# A lower bound on the energy of every unrestricted Hartree–Fock determinant with a given spin projection: 4 electrons in 4 orbitals of thioformamide with its C–S bond stretched to 1.85 Å

Thioformamide (CH₃NS, SMILES NC=S), with its C–S bond stretched from 1.63 to 1.85 Å. Bond lengths in Å: N–C 1.34. We keep 4 electrons in 4 localized RHF/cc-pVDZ orbitals, and freeze the other 28. Filled in the mean field: 1 = σ(C–S), 2 = π(C–S). Empty: 3 = π*(N–C–S), 4 = σ*(C–S).

H = Σ h_pq E_pq + ½ Σ (pq|rs) (E_pq E_rs − δ_qr E_ps), where E_pq = a†_p↑ a_q↑ + a†_p↓ a_q↓. It is defined by these rounded integrals, in millihartree, with h_pq = h_qp and (pq|rs) = (qp|rs) = (rs|pq). Any others are zero.
h11 = −2079, h22 = −1492, h33 = −1259, h44 = −1335, h14 = −9, h23 = 14
(11|11) = 629, (11|22) = 390, (11|33) = 441, (11|44) = 517, (22|22) = 412, (22|33) = 311, (22|44) = 390, (33|33) = 487, (33|44) = 392, (44|44) = 488
(12|12) = 32, (13|13) = 29, (14|14) = 126, (23|23) = 64, (24|24) = 21, (34|34) = 24
(11|14) = 74, (11|23) = −40, (22|14) = −38, (22|23) = 48, (33|14) = 99, (33|23) = −78, (44|14) = 24, (44|23) = −3
(12|13) = −18, (12|24) = −12, (12|34) = −21, (13|24) = −10, (13|34) = 22, (14|23) = −68, (24|34) = 1

Proved bounds are rounded outwards, and the gaps between them come from the printed numbers. Means, estimates and other approximate numbers below are rounded one at a time, so a list of them can miss its exact total in the last digit, and one that shows as zero may just be small.

Let E be the lowest energy of any single determinant with two up and two down electrons, whose orbitals are real combinations of these and may differ between the spins. A self-consistent field calculation finds only a stationary point. The aim is to prove how far below it the global minimum can be.

## The energy as a quadratic polynomial

A determinant is described by a density matrix γ for each spin, which is symmetric, has γ² = γ, and has the number of electrons as its trace. The mean-field determinant |2200⟩ has the energy −4605. If δ↑ and δ↓ are the changes in γ from it, and δ is their sum, the energy changes by exactly
Σ_σ tr F_σ δ_σ + ½ Σ (pq|rs) δ_pq δ_rs − ½ Σ_σ Σ (pr|qs) δ_σpq δ_σrs.
Its Fock matrix F_σpq = h_pq + Σ (pq|rs)(γ↑ + γ↓)_rs − Σ (pr|qs) γ_σrs is
for both spins: F11 = −702, F22 = −332, F33 = 152, F44 = 332, F14 = 1
The exchange term makes this polynomial non-convex. But we may add Σ_σ tr Λ_σ (γ_σ² − γ_σ) for any symmetric matrices Λ, as that is zero for every determinant. It adds tr Λ δ² to the quadratic part. If that makes it positive definite, completing the square gives a lower bound. We settle for the first such bound that comes within 2 millihartree of our upper bound, if one does.

## The natural multipliers

To cancel the linear terms among the filled orbitals and among the empty ones, take Λ = γ (μ − F) γ + (1 − γ)(F − μ)(1 − γ), where μ is free because the trace of δ_σ is zero. That leaves only the elements of F between filled and empty orbitals, which vanish at a stationary point. Choose μ to make the quadratic part as positive as possible:
for both spins, μ = −110: Λ11 = 592, Λ22 = 222, Λ33 = 262, Λ44 = 442

Two kinds of change are most likely to make the quadratic part negative, because they move the two spins oppositely and so cost no Coulomb energy. Let Δ = F_aa − F_ii, averaged over the spins that move. Rotating a filled orbital i towards an empty one a, with δ↑_ia = −δ↓_ia = x, gives 2x² (Δ − (ii|aa) − (ia|ia)). Moving occupation, with δ↑_aa = −δ↑_ii = −δ↓_aa = δ↓_ii = x, gives 2x² (Δ − ½ (ii|ii) − ½ (aa|aa) + (ia|ia)).

| i → a | Δ | bracket for rotating | bracket for moving occupation |
| --- | --- | --- | --- |
| 1 → 3 | 854 | 384 | 325 |
| 1 → 4 | 1034 | 391 | 601.5 |
| 2 → 3 | 484 | 109 | 98.5 |
| 2 → 4 | 664 | 253 | 235 |

Here the quadratic part isn't positive. Its lowest eigenvalue, for tr δ↑² + tr δ↓² = 1, is about −14. For example, with the nonzero elements
δ↑22 = 1, δ↑33 = −1, δ↑23 = 1, δ↓22 = −1, δ↓33 = 1, δ↓23 = −1
it is −89. Either there is a lower determinant, or these multipliers are too weak to show that there isn't.

Going downhill numerically from 40 random starts finds nothing that is even a millihartree lower.

## Using the limits on the occupations

So far nothing says directly that each occupation lies between 0 and 1. The term (pp|pp) δ↑_pp δ↓_pp can then be negative even for a filled or an empty orbital, by taking one spin's occupation outside that range. But γ↑_pp γ↓_pp and (1 − γ↑_pp)(1 − γ↓_pp) are nonnegative, so we may subtract multiples of them, which cancels part of that term. Tuning for the most positive quadratic part, with a penalty on large multiples, and then rounding, subtract
221(1 − γ↑22)(1 − γ↓22) + 269 γ↑33 γ↓33

Use the same rule for Λ. Choose μ to make the quadratic part as positive as possible, and round:
for both spins, μ = −102: Λ11 = 600, Λ22 = 230, Λ33 = 254, Λ44 = 434

An exact Cholesky factorization shows that the quadratic part is positive definite on traceless δ↑ and δ↓. Its lowest eigenvalue, for tr δ↑² + tr δ↓² = 1, is about 24. Completing the square on the linear terms that remain puts the polynomial's minimum at most 0.1 below −4605, so E ≥ −4605.1.

## What correlation adds

Let E′ be the lowest energy of any state of 4 electrons.

H is small enough to diagonalize numerically, so we use the ground state and its energy to choose a short trial state, allowing up to six configurations and 20 determinants in all. For an upper bound, mix these configurations, where |2↑↓0⟩ means a†_1↑ a†_1↓ a†_2↑ a†_3↓ acting on the vacuum, and so on:
φ1 = |2200⟩
φ2 = |↑↑↓↓⟩ − 2|↑↓↑↓⟩ + |↑↓↓↑⟩ + |↓↑↑↓⟩ − 2|↓↑↓↑⟩ + |↓↓↑↑⟩
φ3 = |0202⟩
φ4 = |2020⟩
φ5 = |2↑↓0⟩ − |2↓↑0⟩
φ6 = |↑02↓⟩ − |↓02↑⟩
The determinant |2200⟩ has the energy −2·2079 − 2·1492 + 629 + 412 + 4·390 − 2·32 = −4605. By the Slater–Condon rules, the lower triangle of ⟨φi|H + 4605|φj⟩ is
φ1: 0
φ2: −408, 11448
φ3: 126, −282, 1369
φ4: 64, −282, 0, 751
φ5: 0, 828, 0, −252, 602
φ6: 0, −648, 0, 482, −252, 2832
Take ψ′ = 50 φ1 + 2 φ2 − 4 φ3 − 5 φ4 − 4 φ5 + φ6. Then ⟨ψ′|H + 4605|ψ′⟩ = −83637 and ⟨ψ′|ψ′⟩ = 2623, so E′ ≤ −4605 − 83637/2623 ≤ −4636.8.

So no such determinant comes within 31.7 of the true energy.

## Result

So −4605.1 ≤ E ≤ −4605.0 is proved for this Hamiltonian. No such determinant is more than 0.1 below the mean-field one.

# The same method for 4 electrons in 4 orbitals of thioformamide with its C–S bond stretched to 2.60 Å

Thioformamide (CH₃NS, SMILES NC=S), with its C–S bond stretched from 1.63 to 2.60 Å. Bond lengths in Å: N–C 1.34. We keep 4 electrons in 4 localized RHF/cc-pVDZ orbitals, and freeze the other 28. Filled in the mean field: 1 = σ(C–S), 2 = p(S). Empty: 3 = π*(N–C), 4 = σ*(C–S).

H = Σ h_pq E_pq + ½ Σ (pq|rs) (E_pq E_rs − δ_qr E_ps), where E_pq = a†_p↑ a_q↑ + a†_p↓ a_q↓. It is defined by these rounded integrals, in millihartree, with h_pq = h_qp and (pq|rs) = (qp|rs) = (rs|pq). Any others are zero.
h11 = −1576, h22 = −1287, h33 = −1087, h44 = −1299, h14 = 8, h23 = 3
(11|11) = 572, (11|22) = 257, (11|33) = 464, (11|44) = 348, (22|22) = 460, (22|33) = 188, (22|44) = 393, (33|33) = 549, (33|44) = 260, (44|44) = 437
(12|12) = 5, (13|13) = 52, (14|14) = 83, (23|23) = 5, (24|24) = 23, (34|34) = 9
(11|14) = 111, (11|23) = −18, (22|14) = −64, (22|23) = 25, (33|14) = 113, (33|23) = −26, (44|14) = −38, (44|23) = 13
(12|13) = −8, (12|24) = −9, (12|34) = −3, (13|24) = 1, (13|34) = 21, (14|23) = −15, (24|34) = 2

Let E be the lowest energy of any single determinant with two up and two down electrons, whose orbitals are real combinations of these and may differ between the spins.

## The energy as a quadratic polynomial

The mean-field determinant |2200⟩ has the energy −3676.
Its Fock matrix F_σpq = h_pq + Σ (pq|rs)(γ↑ + γ↓)_rs − Σ (pr|qs) γ_σrs is
for both spins: F11 = −495, F22 = −318, F33 = 160, F44 = 77

## The natural multipliers

Choose μ to make the quadratic part as positive as possible:
for both spins, μ = −113: Λ11 = 382, Λ22 = 205, Λ33 = 273, Λ44 = 190

| i → a | Δ | bracket for rotating | bracket for moving occupation |
| --- | --- | --- | --- |
| 1 → 3 | 655 | 139 | 146.5 |
| 1 → 4 | 572 | 141 | 150.5 |
| 2 → 3 | 478 | 285 | −21.5 |
| 2 → 4 | 395 | −21 | −30.5 |

Here the quadratic part isn't positive. Its lowest eigenvalue, for tr δ↑² + tr δ↓² = 1, is about −31. For example, with the nonzero elements
δ↑22 = 1, δ↑33 = 1, δ↑44 = −2, δ↑14 = 1, δ↓22 = −1, δ↓33 = −1, δ↓44 = 2, δ↓14 = −1
it is −233. Either there is a lower determinant, or these multipliers are too weak to show that there isn't.

## A lower determinant

Going downhill numerically from 40 random starts, and keeping the lowest result, leads to these orbitals, as unnormalized combinations of orbitals 1 to 4:
for spin up: (1, 0, −0.04, 0) and (0, 1, 0, 0.36)
for spin down: (1, 0, 0.04, 0) and (0, 1, 0, −0.36)
Its occupations are about (2.00, 1.77, 0.00, 0.23), and its mean of S² is about 0.41. Evaluating its energy exactly gives E ≤ −3678.6, which is about 2.6 below the mean field.

Its Fock matrix, which the working uses unrounded, has these elements, apart from any that round to zero:
for spin up: F11 = −483, F22 = −283, F33 = 176, F44 = 39, F12 = 22, F13 = 26, F14 = 9, F24 = −133, F34 = 1
for spin down: F11 = −483, F22 = −283, F33 = 176, F44 = 39, F12 = −22, F13 = −26, F14 = 9, F24 = 133, F34 = −1

With the same rule for Λ about this determinant, the best choice is μ = −108 for spin up and μ = −108 for spin down.

The quadratic part's lowest eigenvalue is then about −25, which isn't enough.

## Using the limits on the occupations

Tuning for the most positive quadratic part, with a penalty on large multiples, and then rounding, subtract
109(1 − γ↑11)(1 − γ↓11) + 14(1 − γ↑22)(1 − γ↓22) + 122 γ↑33 γ↓33

With the same rule for Λ about this determinant, the best choice is μ = −105 for spin up and μ = −105 for spin down.

The quadratic part's lowest eigenvalue is then about −6.0, which isn't enough.

## Tuning all the multipliers

Large enough multipliers always make the quadratic part positive, but they leave a linear term, and completing the square then costs something. Tuning all the multipliers numerically for the best bound, with a safety margin so that the quadratic part stays positive when they are rounded, gives
for spin up: Λ11 = 374, Λ22 = 229, Λ33 = 284, Λ44 = 196, Λ12 = 9, Λ13 = −4, Λ14 = −33, Λ23 = −2, Λ34 = −1
for spin down: Λ11 = 374, Λ22 = 229, Λ33 = 284, Λ44 = 196, Λ12 = −9, Λ13 = 4, Λ14 = −33, Λ23 = −2, Λ34 = 1
and, in place of any earlier ones, the nonnegative products to subtract are 503(1 − γ↑11)(1 − γ↓11) + 21(1 − γ↑22)(1 − γ↓22) + 55 γ↑33 γ↓33.

An exact Cholesky factorization shows that the quadratic part is positive definite on traceless δ↑ and δ↓. Its lowest eigenvalue, for tr δ↑² + tr δ↓² = 1, is about 1.2. Completing the square on the linear terms that remain puts the polynomial's minimum at most 3.4 below −3678.6, so E ≥ −3682.0.

## What correlation adds

Let E′ be the lowest energy of any state of 4 electrons.

H is small enough to diagonalize numerically, so we use the ground state and its energy to choose a short trial state, allowing up to six configurations and 20 determinants in all. For an upper bound, mix these configurations, where |2↑↓0⟩ means a†_1↑ a†_1↓ a†_2↑ a†_3↓ acting on the vacuum, and so on:
φ1 = |2200⟩
φ2 = |0202⟩
φ3 = |0220⟩
φ4 = |2002⟩
φ5 = |↑↑↓↓⟩ − 2|↑↓↑↓⟩ + |↑↓↓↑⟩ + |↓↑↑↓⟩ − 2|↓↑↓↑⟩ + |↓↓↑↑⟩
φ6 = |2↑↓0⟩ − |2↓↑0⟩
The determinant |2200⟩ has the energy −2·1576 − 2·1287 + 572 + 460 + 4·257 − 2·5 = −3676. By the Slater–Condon rules, the lower triangle of ⟨φi|H + 3676|φj⟩ is
φ1: 0
φ2: 83, 927
φ3: 52, 9, 679
φ4: 23, 5, 0, 161
φ5: −90, −72, 18, 18, 3756
φ6: 0, 0, 16, 4, 1062, 600
Take ψ′ = 50 φ1 − 4 φ2 − 4 φ3 − 6 φ4 + 2 φ5 − 3 φ6. Then ⟨ψ′|H + 3676|ψ′⟩ = −45140 and ⟨ψ′|ψ′⟩ = 2634, so E′ ≤ −3676 − 45140/2634 ≤ −3693.1.

So no such determinant comes within 11.1 of the true energy.

## Result

So −3682.0 ≤ E ≤ −3678.6 is proved for this Hamiltonian. No such determinant is more than 3.4 below the one that was found.

# The same method for 4 electrons in 4 orbitals of thioformamide with its C–S bond stretched to 3.75 Å

Thioformamide (CH₃NS, SMILES NC=S), with its C–S bond stretched from 1.63 to 3.75 Å. It lies in the xy plane. Bond lengths in Å: N–C 1.34. We keep 4 electrons in 4 localized RHF/cc-pVDZ orbitals, and freeze the other 28. Filled in the mean field: 1 = sp(C), 2 = pz(S). Empty: 3 = πz*(N–C), 4 = p(S).

H = Σ h_pq E_pq + ½ Σ (pq|rs) (E_pq E_rs − δ_qr E_ps), where E_pq = a†_p↑ a_q↑ + a†_p↓ a_q↓. It is defined by these rounded integrals, in millihartree, with h_pq = h_qp and (pq|rs) = (qp|rs) = (rs|pq). Any others are zero.
h11 = −1347, h22 = −1162, h33 = −986, h44 = −1183, h14 = −5, h23 = 1
(11|11) = 615, (11|22) = 160, (11|33) = 496, (11|44) = 183, (22|22) = 473, (22|33) = 133, (22|44) = 419, (33|33) = 556, (33|44) = 148, (44|44) = 469
(13|13) = 58, (14|14) = 12, (24|24) = 26, (34|34) = 1
(11|14) = 57, (11|23) = −2, (22|14) = −27, (22|23) = 3, (33|14) = 48, (33|23) = −2, (44|14) = −31, (44|23) = 3
(12|13) = −1, (12|24) = −3, (13|24) = 1, (13|34) = 7, (14|23) = −1

Let E be the lowest energy of any single determinant with two up and two down electrons, whose orbitals are real combinations of these and may differ between the spins.

## The energy as a quadratic polynomial

The mean-field determinant |2200⟩ has the energy −3290.
Its Fock matrix F_σpq = h_pq + Σ (pq|rs)(γ↑ + γ↓)_rs − Σ (pr|qs) γ_σrs is
for both spins: F11 = −412, F22 = −369, F33 = 214, F44 = −17, F14 = 1, F23 = 1

## The natural multipliers

Choose μ to make the quadratic part as positive as possible:
for both spins, μ = −168: Λ11 = 244, Λ22 = 201, Λ33 = 382, Λ44 = 151

| i → a | Δ | bracket for rotating | bracket for moving occupation |
| --- | --- | --- | --- |
| 1 → 3 | 626 | 72 | 98.5 |
| 1 → 4 | 395 | 200 | −135 |
| 2 → 3 | 583 | 450 | 68.5 |
| 2 → 4 | 352 | −93 | −93 |

Here the quadratic part isn't positive. Its lowest eigenvalue, for tr δ↑² + tr δ↓² = 1, is about −82. For example, with the nonzero elements
δ↑11 = 1, δ↑22 = 1, δ↑33 = 1, δ↑44 = −3, δ↓11 = −1, δ↓22 = −1, δ↓33 = −1, δ↓44 = 3
it is −1375. Either there is a lower determinant, or these multipliers are too weak to show that there isn't.

## A lower determinant

Going downhill numerically from 40 random starts, and keeping the lowest result, leads to these orbitals, as unnormalized combinations of orbitals 1 to 4:
for spin up: (1, 0, −0.01, 0.01) and (0, 1, 0, 0.9)
for spin down: (1, 0, 0.01, 0.01) and (0, 1, 0, −0.9)
Its occupations are about (2.00, 1.11, 0.00, 0.90), and its mean of S² is about 0.99. Evaluating its energy exactly gives E ≤ −3331.6, which is about 41.6 below the mean field.

Its Fock matrix, which the working uses unrounded, has these elements, apart from any that round to zero:
for spin up: F11 = −396, F22 = −218, F33 = 228, F44 = −171, F12 = 16, F13 = 6, F14 = 9, F23 = 2, F24 = −221, F34 = −1
for spin down: F11 = −396, F22 = −218, F33 = 228, F44 = −171, F12 = −16, F13 = −6, F14 = 9, F23 = 2, F24 = 221, F34 = 1

With the same rule for Λ about this determinant, the best choice is μ = −127 for spin up and μ = −127 for spin down.

The quadratic part's lowest eigenvalue is then about −61, which isn't enough.

## Using the limits on the occupations

Tuning for the most positive quadratic part, with a penalty on large multiples, and then rounding, subtract
296(1 − γ↑11)(1 − γ↓11)

With the same rule for Λ about this determinant, the best choice is μ = −186 for spin up and μ = −186 for spin down.

The quadratic part's lowest eigenvalue is then about −0.91, which isn't enough.

## Tuning all the multipliers

Tuning all the multipliers numerically for the best bound, with a safety margin so that the quadratic part stays positive when they are rounded, gives
for spin up: Λ11 = 210, Λ22 = 229, Λ33 = 414, Λ44 = 222, Λ12 = 13, Λ13 = 2, Λ14 = −12, Λ23 = 2, Λ24 = −6, Λ34 = 1
for spin down: Λ11 = 210, Λ22 = 229, Λ33 = 414, Λ44 = 222, Λ12 = −13, Λ13 = −2, Λ14 = −12, Λ23 = 2, Λ24 = 6, Λ34 = −1
and, in place of any earlier ones, the nonnegative products to subtract are 306(1 − γ↑11)(1 − γ↓11).

An exact Cholesky factorization shows that the quadratic part is positive definite on traceless δ↑ and δ↓. Its lowest eigenvalue, for tr δ↑² + tr δ↓² = 1, is about 0.86. Completing the square on the linear terms that remain puts the polynomial's minimum at most 3.8 below −3331.6, so E ≥ −3335.4.

## What correlation adds

Let E′ be the lowest energy of any state of 4 electrons.

H is small enough to diagonalize numerically, so we use the ground state and its energy to choose a short trial state, allowing up to six configurations and 20 determinants in all. For an upper bound, mix these configurations, where |2↑0↑⟩ means a†_1↑ a†_1↓ a†_2↑ a†_4↑ acting on the vacuum, and so on:
φ1 = |2↑0↑⟩
φ2 = |0↑2↑⟩
The determinant |2↑0↑⟩ has the energy −2·1347 − 1162 − 1183 + 615 + 2·160 + 2·183 + 419 − 12 − 26 = −3357. By the Slater–Condon rules, the lower triangle of ⟨φi|H + 3357|φj⟩ is
φ1: 0
φ2: 58, 550
Take ψ′ = 10 φ1 − φ2. Then ⟨ψ′|H + 3357|ψ′⟩ = −610 and ⟨ψ′|ψ′⟩ = 101, so E′ ≤ −3357 − 610/101 ≤ −3363.0.

So no such determinant comes within 27.6 of the true energy.

## Result

So −3335.4 ≤ E ≤ −3331.6 is proved for this Hamiltonian. No such determinant is more than 3.8 below the one that was found.

# The same method for H₅⁻ on a square lattice with spacing 2.30 Å

H₅⁻, on the sites (0,1), (1,0), (1,1), (1,2), (2,1) of a square lattice with spacing 2.30 Å. We keep all 6 electrons, in 5 localized RHF/cc-pVDZ orbitals. Filled in the mean field: 1 = σ(H1–H3–H4), 2 = σ(H4–H3–H5), 3 = s(H2) − s(H4). Empty: 4 = s(H1) − s(H2) − s(H4) + s(H5), 5 = s(H3). Only the repulsion integrals that round to at least 20 millihartree in size are kept, and the mean field of the others is included in h.

H = Σ h_pq E_pq + ½ Σ (pq|rs) (E_pq E_rs − δ_qr E_ps), where E_pq = a†_p↑ a_q↑ + a†_p↓ a_q↓. It is defined by these rounded integrals, in units of 10 millihartree, with h_pq = h_qp and (pq|rs) = (qp|rs) = (rs|pq). Any others are zero.
h11 = −123, h22 = −123, h33 = −116, h44 = −115, h55 = −124, h12 = −9, h13 = −2, h15 = −8, h23 = −2, h25 = −8, h35 = −5
(11|11) = 33, (11|22) = 21, (11|33) = 20, (11|44) = 25, (11|55) = 28, (22|22) = 33, (22|33) = 20, (22|44) = 25, (22|55) = 28, (33|33) = 33, (33|44) = 26, (33|55) = 25, (44|44) = 29, (44|55) = 25, (55|55) = 43
(12|12) = 4, (13|13) = 3, (14|14) = 9, (15|15) = 7, (23|23) = 3, (24|24) = 9, (25|25) = 7, (34|34) = 11, (35|35) = 5, (45|45) = 5
(11|14) = 8, (11|15) = −2, (11|24) = −4, (11|25) = 5, (11|34) = 3, (11|35) = 2, (11|45) = −3, (22|14) = −4, (22|15) = 5, (22|24) = 8, (22|25) = −2, (22|34) = 3, (22|35) = 2, (22|45) = −3, (33|12) = 3, (33|14) = −3, (33|24) = −3, (33|34) = −6, (33|35) = −3, (33|45) = 6, (44|15) = −2, (44|25) = −2, (55|12) = 4, (55|13) = 2, (55|15) = 8, (55|23) = 2, (55|25) = 8, (55|35) = 3
(12|14) = −3, (12|15) = 2, (12|24) = −3, (12|25) = 2, (12|35) = 2, (12|45) = 3, (13|14) = 3, (13|23) = 3, (13|25) = 2, (13|34) = −5, (13|35) = −3, (14|15) = −3, (14|24) = −3, (14|25) = 4, (14|45) = −4, (15|23) = 2, (15|24) = 4, (15|25) = 2, (23|24) = 3, (23|34) = −5, (23|35) = −3, (24|25) = −3, (24|45) = −4, (34|35) = 7

Let E be the lowest energy of any single determinant with three up and three down electrons, whose orbitals are real combinations of these and may differ between the spins.

## The energy as a quadratic polynomial

The mean-field determinant |22200⟩ has the energy −401.
Its Fock matrix F_σpq = h_pq + Σ (pq|rs)(γ↑ + γ↓)_rs − Σ (pr|qs) γ_σrs is
for both spins: F11 = −15, F22 = −15, F33 = −9, F44 = 8, F55 = 19, F12 = −6, F13 = −2, F14 = 2, F15 = 1, F23 = −2, F24 = 2, F25 = 1, F45 = −1

## The natural multipliers

Choose μ to make the quadratic part as positive as possible:
for both spins, μ = 7: Λ11 = 22, Λ22 = 22, Λ33 = 16, Λ44 = 1, Λ55 = 12, Λ12 = 6, Λ13 = 2, Λ23 = 2, Λ45 = −1

| i → a | Δ | bracket for rotating | bracket for moving occupation |
| --- | --- | --- | --- |
| 1 → 4 | 23 | −11 | 1 |
| 1 → 5 | 34 | −1 | 3 |
| 2 → 4 | 23 | −11 | 1 |
| 2 → 5 | 34 | −1 | 3 |
| 3 → 4 | 17 | −20 | −3 |
| 3 → 5 | 28 | −2 | −5 |

Here the quadratic part isn't positive. Its lowest eigenvalue, for tr δ↑² + tr δ↓² = 1, is about −18. For example, with the nonzero elements
δ↑11 = 1, δ↑22 = 1, δ↑33 = 1, δ↑44 = 1, δ↑55 = −4, δ↑15 = −1, δ↑25 = −1, δ↓11 = −1, δ↓22 = −1, δ↓33 = −1, δ↓44 = −1, δ↓55 = 4, δ↓15 = 1, δ↓25 = 1
it is −512. Either there is a lower determinant, or these multipliers are too weak to show that there isn't.

## A lower determinant

Going downhill numerically from 40 random starts, and keeping the lowest result, leads to these orbitals, as unnormalized combinations of orbitals 1 to 5:
for spin up: (1, 0, 0, 0.34, −0.19), (0, 1, 0, −0.49, 0.75) and (0, 0, 1, 0.58, 0.85)
for spin down: (1, 0, 0, −0.7, 0.01), (0, 1, 0, 0.41, −0.28) and (0, 0, 1, −0.54, −0.25)
Its occupations are about (1.66, 1.45, 1.30, 0.90, 0.69), and its mean of S² is about 1.86. Evaluating its energy exactly gives E ≤ −421.17, which is about 20.17 below the mean field.

Its Fock matrix, which the working uses unrounded, has these elements, apart from any that round to zero:
for spin up: F11 = −20.2, F22 = 0.1, F33 = 8.7, F44 = 8.9, F55 = 3.8, F12 = −7.1, F13 = −1.3, F14 = −13.2, F15 = 2.5, F23 = 3.3, F24 = 12.6, F25 = −16.2, F34 = −12, F35 = −12.2, F45 = 1.2
for spin down: F11 = 4.2, F22 = −16.4, F33 = −13.7, F44 = 1, F55 = 31.7, F12 = −1.1, F14 = 16.4, F15 = 0.3, F23 = −8.3, F24 = −12.7, F25 = 17.6, F34 = 19.5, F35 = 16.1, F45 = −0.5

With the same rule for Λ about this determinant, the best choice is μ = 15 for spin up and μ = 19 for spin down.

The quadratic part's lowest eigenvalue is then about −7.0, which isn't enough.

## Using the limits on the occupations

Tuning for the most positive quadratic part, with a penalty on large multiples, and then rounding, subtract
3(1 − γ↑22)(1 − γ↓22) + 6(1 − γ↑33)(1 − γ↓33)

With the same rule for Λ about this determinant, the best choice is μ = 16 for spin up and μ = 17 for spin down.

The quadratic part's lowest eigenvalue is then about −6.7, which isn't enough.

## Tuning all the multipliers

Tuning all the multipliers numerically for the best bound, with a safety margin so that the quadratic part stays positive when they are rounded, gives
for spin up: Λ11 = 30.5, Λ22 = 31.1, Λ33 = 26, Λ44 = 27.3, Λ55 = 31.2, Λ12 = 2.8, Λ13 = 2.2, Λ14 = −1, Λ15 = −0.7, Λ23 = 2.5, Λ24 = −0.4, Λ25 = −0.8, Λ34 = −3.3, Λ35 = 1.5, Λ45 = −0.7
for spin down: Λ11 = 31.3, Λ22 = 30.7, Λ33 = 25.4, Λ44 = 27.5, Λ55 = 30.5, Λ12 = 2.9, Λ13 = 2.2, Λ14 = −0.3, Λ15 = −0.5, Λ23 = 1.9, Λ24 = −0.9, Λ25 = −0.5, Λ34 = −2.4, Λ35 = 0.9, Λ45 = −0.5
and, in place of any earlier ones, the nonnegative products to subtract are 5.5(1 − γ↑33)(1 − γ↓33).

An exact Cholesky factorization shows that the quadratic part is positive definite on traceless δ↑ and δ↓. Its lowest eigenvalue, for tr δ↑² + tr δ↓² = 1, is about 0.13. Completing the square on the linear terms that remain puts the polynomial's minimum at most 10.24 below −421.17, so E ≥ −431.41.

That leaves room for a lower determinant, so we try 260 more random starts, but they do no better than the first 40.

## Result

So −431.41 ≤ E ≤ −421.17 is proved for this Hamiltonian. No such determinant is more than 10.24 below the one that was found.